Bazley's projection for a perturbed oscillator in five dimensions

(a) A particle in five dimensions has H = −∇² + V with V = V₀ + P, V₀ = r² and P = 4r⁴/(r² + 2) (ħ²/2m = 1). E₀ is its lowest energy. Bound E₀ from below using only matrix elements of 1/P.
(b) E₀ is its lowest energy with angular momentum ℓ = 3. The rest is as in (a).

Bounds are rounded outwards (lower ones down, upper ones up). Gaps and percentages come from the rounded numbers as printed.

(a) The ground state has no node, so work among radial states. Here ∇²ψ = ψ″ + 4ψ′/r, with weight r⁴.

With V₀ alone the levels are eₙ = 4n + 5, so E₀ ≥ 5. As P > 0, Cauchy–Schwarz gives P ≥ Σ|φᵢ⟩(M⁻¹)ᵢⱼ⟨φⱼ| over the first few eigenfunctions, with Mᵢⱼ = (φᵢ, φⱼ/P). This leaves all other levels unmoved. Here 1/P = 1/(4r²) + 1/(2r⁴). In units of ‖φ₀‖², integrals are averages over e^(−r²), with ⟨rⁿ⁺²⟩/⟨rⁿ⟩ = (n + 5)/2.

Start with φ₀ = e^(−r²/2):
  M₀₀ = ⟨1/(2r⁴) + 1/(4r²)⟩ = 2/3 + 1/6 = 5/6
The lowest level moves to 5 + 6/5 = 31/5, which is under e₁ = 9 and so bounds E₀.

Add φ₁ = (1 − 2r²/5)e^(−r²/2), of energy 9 and squared norm 2/5:
  M₀₁ = ⟨1/(2r⁴) + 1/(20r²) − 1/10⟩ = 2/3 + 1/30 − 1/10 = 3/5
  M₁₁ = ⟨1/(2r⁴) − 3/(20r²) − 3/25 + r²/25⟩ = 2/3 − 1/10 − 3/25 + 1/10 = 41/75
On this span the operator is diag(e) + M⁻¹diag(‖φ‖²) = [[461/43, −108/43], [−270/43, 537/43]]. Its characteristic equation 43E² − 998E + 5079 = 0 has no root below 7.53, which is under e₂ = 13 and so bounds E₀.

Add φ₂ = (1 − 4r²/5 + 4r⁴/35)e^(−r²/2), of energy 13 and squared norm 8/35:
  M₀₂ = ⟨1/(2r⁴) − 3/(20r²) − 1/7 + r²/35⟩ = 2/3 − 1/10 − 1/7 + 1/14 = 52/105
  M₁₂ = ⟨1/(2r⁴) − 7/(20r²) − 29/350 + 3r²/35 − 2r⁴/175⟩ = 2/3 − 7/30 − 29/350 + 3/14 − 1/10 = 244/525
  M₂₂ = ⟨1/(2r⁴) − 11/(20r²) + 6/175 + 22r²/175 − 48r⁴/1225 + 4r⁶/1225⟩ = 2/3 − 11/30 + 6/175 + 11/35 − 12/35 + 9/70 = 76/175
On this span the operator is diag(e) + M⁻¹diag(‖φ‖²) = [[5445/499, −1676/499, 256/499], [−4190/499, 10921/499, −2840/499], [1120/499, −4970/499, 9497/499]]. Its characteristic equation 499E³ − 25863E² + 387713E − 1721765 = 0 has no root below 8.3, which is under e₃ = 17 and so bounds E₀.

Upper bound. Take ψ = (2 + r²)φ with φ = e^(−5r²/4), where the prefactor cancels the denominator of P. Averaging over the normalized φ², ⟨rⁿ⁺²⟩/⟨rⁿ⟩ = (n + 5)/5, so ⟨r²⟩ = 1, ⟨r⁴⟩ = 7/5 and ⟨r⁶⟩ = 63/25. Then
  norm = ⟨r⁴ + 4r² + 4⟩ = 7/5 + 4 + 4 = 47/5
  kinetic = ⟨25r⁶/4 + 15r⁴ + 9r²⟩ = 63/4 + 21 + 9 = 183/4
  potential = ⟨5r⁶ + 12r⁴ + 4r²⟩ = 63/5 + 84/5 + 4 = 167/5
and E₀ ≤ (183/4 + 167/5)/(47/5) = 1583/188 < 8.4203.

So 8.3000 ≤ E₀ ≤ 8.4203, a gap of 3.5% of the shift that P causes (3.42). Numerically (uncertified) E₀ ≈ 8.41567. On the same scale the lower bounds 5.0000, 6.2000, 7.5300 and 8.3000 miss it by 100%, 65%, 26% and 3.4%, and the upper by 0.14%.

(b) Writing ψ = r³Yf(r), with Y a spherical harmonic, makes f a radial function in 11 dimensions, with ∇²f = f″ + 10f′/r and weight r¹⁰.

With V₀ alone the levels are eₙ = 4n + 11, so E₀ ≥ 11. Here 1/P = 1/(4r²) + 1/(2r⁴). In units of ‖φ₀‖², integrals are averages over e^(−r²), with ⟨rⁿ⁺²⟩/⟨rⁿ⟩ = (n + 11)/2.

Start with φ₀ = e^(−r²/2):
  M₀₀ = ⟨1/(2r⁴) + 1/(4r²)⟩ = 2/63 + 1/18 = 11/126
The lowest level moves to 11 + 126/11 = 247/11, but e₁ = 15 stays put and caps the bound.

Add φ₁ = (1 − 2r²/11)e^(−r²/2), of energy 15 and squared norm 2/11:
  M₀₁ = ⟨1/(2r⁴) + 7/(44r²) − 1/22⟩ = 2/63 + 7/198 − 1/22 = 5/231
  M₁₁ = ⟨1/(2r⁴) + 3/(44r²) − 9/121 + r²/121⟩ = 2/63 + 1/66 − 9/121 + 1/22 = 137/7623
On this span the operator is diag(e) + M⁻¹diag(‖φ‖²) = [[4127/151, −540/151], [−2970/151, 4443/151]]. Its characteristic equation 151E² − 8570E + 110811 = 0 has no root below 19.92, but e₂ = 19 stays put and caps the bound.

Upper bound. Take f = (2 + 3r² + r⁴)φ with φ = e^(−3r²/2), where the prefactor cancels the denominator of P. Averaging over the normalized φ², ⟨rⁿ⁺²⟩/⟨rⁿ⟩ = (n + 11)/6, so ⟨r²⟩ = 11/6, ⟨r⁴⟩ = 143/36, ⟨r⁶⟩ = 715/72, ⟨r⁸⟩ = 12155/432 and ⟨r¹⁰⟩ = 230945/2592. Then
  norm = ⟨r⁸ + 6r⁶ + 13r⁴ + 12r² + 4⟩ = 12155/432 + 715/12 + 1859/36 + 22 + 4 = 71435/432
  kinetic = ⟨9r¹⁰ + 30r⁸ + 25r⁶⟩ = 230945/288 + 60775/72 + 17875/72 = 545545/288
  potential = ⟨5r¹⁰ + 22r⁸ + 33r⁶ + 20r⁴ + 4r²⟩ = 1154725/2592 + 133705/216 + 7865/24 + 715/9 + 22/3 = 3833533/2592
and E₀ ≤ (545545/288 + 3833533/2592)/(71435/432) < 20.40.

So 19.00 ≤ E₀ ≤ 20.40, a gap of 15% of the shift that P causes (9.30). Numerically (uncertified) E₀ ≈ 20.298. On the same scale the lower bounds 11.00, 15.00 and 19.00 miss it by 100%, 57% and 14%, and the upper by 1.1%.